A moment bootstrap for the t–J model on the sodalite net at n = 1/4

Spin-½ electrons move on an infinite three-dimensional lattice with sites A, B, C, D, E and F in each cell, and the operators c are projected so that no site is doubly occupied. Each cell's bonds, with the far end's cell offset in brackets, are A–B, A–C, B–D, C–E, D–F, E–F, A–E(1,0,0), B–F(1,0,0), C–B(0,1,0), E–D(0,1,0), D–A(0,0,1), F–C(0,0,1). Each site has four bonds.

  H = Σ_bonds [−t T_ij + J(S_i·S_j − (1/4) n_i n_j)],

with T_ij = Σ_σ (c†_iσ c_jσ + h.c.), n_i = n_i↑ + n_i↓ and S_i the spin at i. Here t = 1 and J = 0.4. There are n = 1/4 electrons per site, or 3/2 per cell, and e is the ground-state energy per site. Which families of operators raise the lower bound on e most?

Bounds on e are rounded outwards (lower ones down, upper ones up), and a tiny safety margin can shift even round values. Gaps and percentages come from the rounded bounds.

For any operators O_a, the matrix ⟨O_a† O_b⟩ is positive semidefinite. The expectation values (moments) of a ground state averaged over the symmetries of H obey this. So the least energy of all symmetric moments that do, and that have the given density, is a lower bound, which a sum of squares certifies. Sites are named by position, so B100 is site B of cell (1,0,0). The equation of motion
  [c↑(A001), H] = −[c↑(D000) + c↑(B001) + c↑(C001) + c↑(E101)] − 0.1 [n(D000) + n(B001) + n(C001) + n(E101)] c↑(A001) + 0.2([S(D000) + S(B001) + S(C001) + S(E101)]·σ c(A001))↑ + 0.5 n(A001) [c↑(D000) + c↑(B001) + c↑(C001) + c↑(E101)] − (S(A001)·σ [c(D000) + c(B001) + c(C001) + c(E101)])↑
suggests which O to try, with σ the Pauli matrices.

Positive density matrices on single bonds, kept throughout, give e ≥ −1.0001. At that optimum the amplitudes g = ⟨c†_i↑ c_j↑⟩ around a site have Σg² = 4 × 0.125² ≈ 0.063, within Pauli's limit ⟨n↑⟩(1 − ⟨n↑⟩) = 0.125 × 0.875 ≈ 0.109. Operators are taken from windows: those of radius 0 to 3, counted in bonds, around the sites A000 B000 hold 2, 8, 22 and 48 sites. Taking as O every c_i and c†_i in the largest window gives −0.8378. That optimum has Σg² = 4 × 0.100² ≈ 0.040. The site is empty, spin up or spin down with probabilities 0.750, 0.125 and 0.125, and Cauchy–Schwarz limits Σg² to 0.750 × 0.125 ≈ 0.094. With windows of radius 0, 1, 2 and 3 this bound is −1.0001, −0.9580, −0.8468 and −0.8378.

Upper bounds come from trial states. Uncorrelated sites, filled at random, have energy −0.0125. A Fermi sea with one fixed spin direction on each site (a net spin of 0.12 per site) gives e ≤ −0.6547. Separate rods holding 3/4 of the bonds, in matrix-product states of bond dimension 50, give e ≤ −0.5987. A gap is the distance from a lower bound to −0.6547, relative to the energy −0.0125 + 0.6547 = 0.6422 gained over the uncorrelated sites.

Each round now tries every remaining family and keeps the best. One-site operators fill the window of radius 3, and the others that of radius 2, which has 26 bonds. Here a pair i, j is a bond; a triple i, j, k is any three connected sites; l is two bonds from i; ñ_i = n_i − 2/3. Adjoints and all spin components are included. The 5-site ρ is the density matrix of the sites A000 B000 C000 E100 F100. A ground state also has ⟨[H, O]⟩ = 0, which is tried for number-conserving O of low degree whose equation needs no new moments. Trials above a size limit were skipped. Each entry is the rise of the rounded lower bound, in percent of the distance 0.1831 from −0.8378 to the upper bound, and 0 stands for anything under 0.05.
family | new moments at first | round 1 | round 2 | round 3 | round 4
{n_i, S_i, c†_i c_j} | 259 | 4.6 | 7.8 | 0.3 | 0.2
c_i c_j | 54 | 0 | 0 | 0 | 0
ñ_i c_j | 171 | 15.2 | 9.1 | 0.9 | kept
S_i c_j | 253 | 34.0 | kept | kept | kept
S_i S_j | 78 | 0 | 0 | 0 | 0
ñ_i ñ_j c_k | 1248 | 0.1 | not tried | not tried | not tried
c_i c_j c_k | 579 | 0 | 0 | 0 | 0
ñ_i c_l | 524 | 3.7 | 0.7 | 0.5 | not tried
S_i c_l | 858 | 9.5 | not tried | not tried | not tried
S_i S_l | 289 | 0 | 0 | 0 | 0
5-site ρ | 291 | 16.2 | 9.4 | kept | kept
⟨[H, O]⟩ = 0 | 0 | no equations | no equations | 0.1 | 0.1
Most of what ñ_i c_j offered in round 2 is also supplied by 5-site ρ. Most of what {n_i, S_i, c†_i c_j} offered in round 2 is also supplied by 5-site ρ.

In the ladder each row adds to those above it. The last columns are some uncertified means at one optimum. Sums and limits use their unrounded values.
added | moments | largest matrix | seconds for this solve alone | lower bound | gap | T_ij | S_i·S_j | n_i n_j | Σg² | its Cauchy–Schwarz limit
bonds only | 4 | 2 | <0.1 | −1.0001 | 54% | 0.500 | 0.000 | 0.000 | 0.063 | 0.094
c_i | 39 | 48 | <0.1 | −0.8378 | 29% | 0.399 | −0.038 | 0.051 | 0.040 | 0.094
S_i c_j | 292 | 100 | 0.9 | −0.7756 | 19% | 0.379 | −0.009 | 0.057 | 0.036 | 0.094
5-site ρ | 558 | 100 | 1 | −0.7584 | 16% | 0.375 | −0.003 | 0.037 | 0.035 | 0.094
ñ_i c_j | 835 | 152 | 5 | −0.7568 | 16% | 0.375 | −0.002 | 0.032 | 0.035 | 0.094
{n_i, S_i, c†_i c_j} | 1069 | 152 | 6 | −0.7565 | 16% | 0.374 | −0.002 | 0.032 | 0.035 | 0.094

From the bound −0.7565 after round 4, leaving out c_i costs 0.0630; S_i c_j costs 0.0236; 5-site ρ costs 0.0021; ñ_i c_j costs 0.0013; {n_i, S_i, c†_i c_j} costs 0.0003.

The gap 0.1018 of the best bound splits among the terms of H by the difference of their uncertified means:
term | coefficient per site | mean in the bound | in the best trial state | part of the gap
T_ij | −2 | 0.374 | 0.327 | 0.094
S_i·S_j | 0.8 | −0.002 | 0.009 | 0.009
n_i n_j | −0.2 | 0.032 | 0.036 | −0.001

Result: −0.7565 ≤ e ≤ −0.6547, a gap of 16%.